Ground state of a quantum tree with four Dirichlet ends

The wires are AB, BC, BD, EF, FG, FI, HK, DO, HO, IO of length 1; DE, FH, IJ, EO of length 2. On each, the Hamiltonian is −d²/dx². At an end marked O, ψ = 0. At the vertices A to K, ψ is continuous and its outgoing slopes add up to zero. Bound the lowest level λ₁.

Bounds are rounded outwards (lower ones down, upper ones up), and the tabulated energies are rounded up. Gaps come from the printed bounds.

The total length is 18, and cutting AB, BC, BD, FG, HK or IJ would isolate a part from O, so rearrangement onto an interval with one free end gives λ₁ ≥ π²/1296 ≥ 0.00761.

The torsion function w solves −w″ = 1. Its vertex values, named after the vertices, obey Σ(own − neighbour's)/ℓ = Σℓ/2, summed over a vertex's wires, of lengths ℓ:

2A − 2B = 1
−2A + 6B − 2C − 2D = 3
−2B + 2C = 1
−2B + 5D − E = 4
−D + 4E − 2F = 5
−2E + 7F − 2G − H − 2I = 5
−2F + 2G = 1
−F + 5H − 2K = 4
−2F + 5I − J = 4
−I + J = 2
−2H + 2K = 1

So (A, B, C, D, E, F, G, H, I, J, K) = (1324, 1239, 1324, 814, 912, 992, 1077, 614, 751, 1091, 699)/170.

wire | ℓ | w, with x from the first end | maximum | ∫w | ∫w²
AB | 1 | 662/85 − x²/2 | 7.7882 at A | 7.622 | 58.11
BC | 1 | 1239/170 + x − x²/2 | 7.7882 at C | 7.622 | 58.11
BD | 1 | 1239/170 − 2x − x²/2 | 7.288 at B | 6.122 | 38.00
DE | 2 | 407/85 + 219x/170 − x²/2 | 5.618 at x = 219/170 | 10.820 | 58.63
EF | 1 | 456/85 + 33x/34 − x²/2 | 5.836 at x = 33/34 | 5.683 | 32.32
FG | 1 | 496/85 + x − x²/2 | 6.335 at G | 6.169 | 38.07
FH | 2 | 496/85 − 19x/170 − x²/2 | 5.835 at F | 10.114 | 52.01
FI | 1 | 496/85 − 78x/85 − x²/2 | 5.835 at F | 5.210 | 27.31
HK | 1 | 307/85 + x − x²/2 | 4.112 at K | 3.945 | 15.59
IJ | 2 | 751/170 + 2x − x²/2 | 6.418 at J | 11.502 | 66.86
DO | 1 | 407/85 − 729x/170 − x²/2 | 4.788 at D | 2.477 | 8.05
EO | 2 | 456/85 − 143x/85 − x²/2 | 5.365 at E | 6.031 | 23.03
HO | 1 | 307/85 − 529x/170 − x²/2 | 3.612 at H | 1.889 | 4.66
IO | 1 | 751/170 − 333x/85 − x²/2 | 4.418 at I | 2.292 | 6.88

For a positive function, the least value of −w″/w is a lower bound (Barta), so λ₁ ≥ 1/max w ≥ 0.1283. As a trial state, w gives λ₁ ≤ ∫w/∫w² ≈ 87.50/487.6, at most 0.1795.

A bound on λ₂ comes from the trace of the Green function. Between vertices it is the inverse R of the conductance matrix, and 85R has the lower triangle

A: 234
B: 149 149
C: 149 149 234
D: 64 64 64 64
E: 22 22 22 22 66
F: 12 12 12 12 36 66
G: 12 12 12 12 36 66 151
H: 4 4 4 4 12 22 22 64
I: 6 6 6 6 18 33 33 11 59
J: 6 6 6 6 18 33 33 11 59 229
K: 4 4 4 4 12 22 22 64 11 11 149

Setting ψ = 0 at all vertices lowers no level, and reduces Σ1/λₙ by T = Σℓ(Rᵤᵤ + Rᵤᵥ + Rᵥᵥ)/3 = (532 + 532 + 277 + 304 + 168 + 283 + 304 + 158 + 277 + 694 + 64 + 132 + 64 + 59)/255 = 3848/255. It leaves the lowest levels π²/4 and π²/4. So 1/λ₁ ≤ T + 4/π², or λ₁ ≥ 0.06453, and 1/λ₂ ≤ T + 8/π² − 1/0.1795, or λ₂ ≥ 0.0968. That fails to clear 0.1795.

Grounding one more vertex (ψ = 0 there) gives a lowest level of at most λ₂. The new torsion function peaks at 6.218 for A, 6.124 for B, 6.218 for C, 191/32 for D, 6 for E, 74/11 for F, 7.285 for G, 121/16 for H, 7.339 for I, 7.620 for J and 7.678 for K. With D grounded it has A = 3, B = 5/2, C = 3, E = 119/32, F = 79/16, G = 87/16, H = 53/16, I = 127/32, J = 191/32, K = 61/16 and peaks at J, so Barta gives λ₂ ≥ 0.167.

With more digits, the energy of w is 87.497/487.63 ≈ 0.17943, and its variance is 18/487.63 − 0.17943² ≈ 0.00472. Temple's inequality needs λ₂ above that energy, so 0.167 is of no use with w. Each further step solves −v″ = w and replaces w by v. The table gives its energy and variance, and Temple's bound both with λ₂ ≥ 0.167 and with λ₂ ≥ 0.245, which an exact count of levels proves.

step | upper | variance | lower, with 0.167 | with 0.245 | smaller gap/upper | time so far
1 | 0.1795 | 0.00472 | no bound | 0.1074 | 40% | <1 ms
2 | 0.17417 | 0.000303 | no bound | 0.1698 | 2.5% | 3 ms
3 | 0.17232 | 0.00013 | no bound | 0.1705 | 1.1% | 5 ms
4 | 0.17145 | 6.1×10⁻⁵ | no bound | 0.17062 | 0.48% | 8 ms

With the bound on λ₂ at 1.43 times the last energy, this converges slowly. On a wire of length ℓ, a solution of energy k² is fixed by its end values, which allows an exact count. The number of levels below k² is Σ⌊kℓ/π⌋ plus the number of negative Gaussian pivots of the vertex matrix with diagonal Σ cot kℓ and off-diagonals −1/sin kℓ.

Here every kℓ is below π, so only the pivots count.

k | pivots, A to K | count
0.413 | 2.28, 4.13, 0.777, 1.07, 2.40, 5.18, 1.08, 4.73, 2.56, 0.199, 0.015 | 0
0.4131 | 2.28, 4.12, 0.777, 1.07, 2.39, 5.17, 1.08, 4.73, 2.55, 0.197, −0.0032 | 1

The count alone gives 0.170569 ≤ λ₁ ≤ 0.170652. The iteration's best lower bound is sharper, so in all 0.17062 ≤ λ₁ ≤ 0.170652.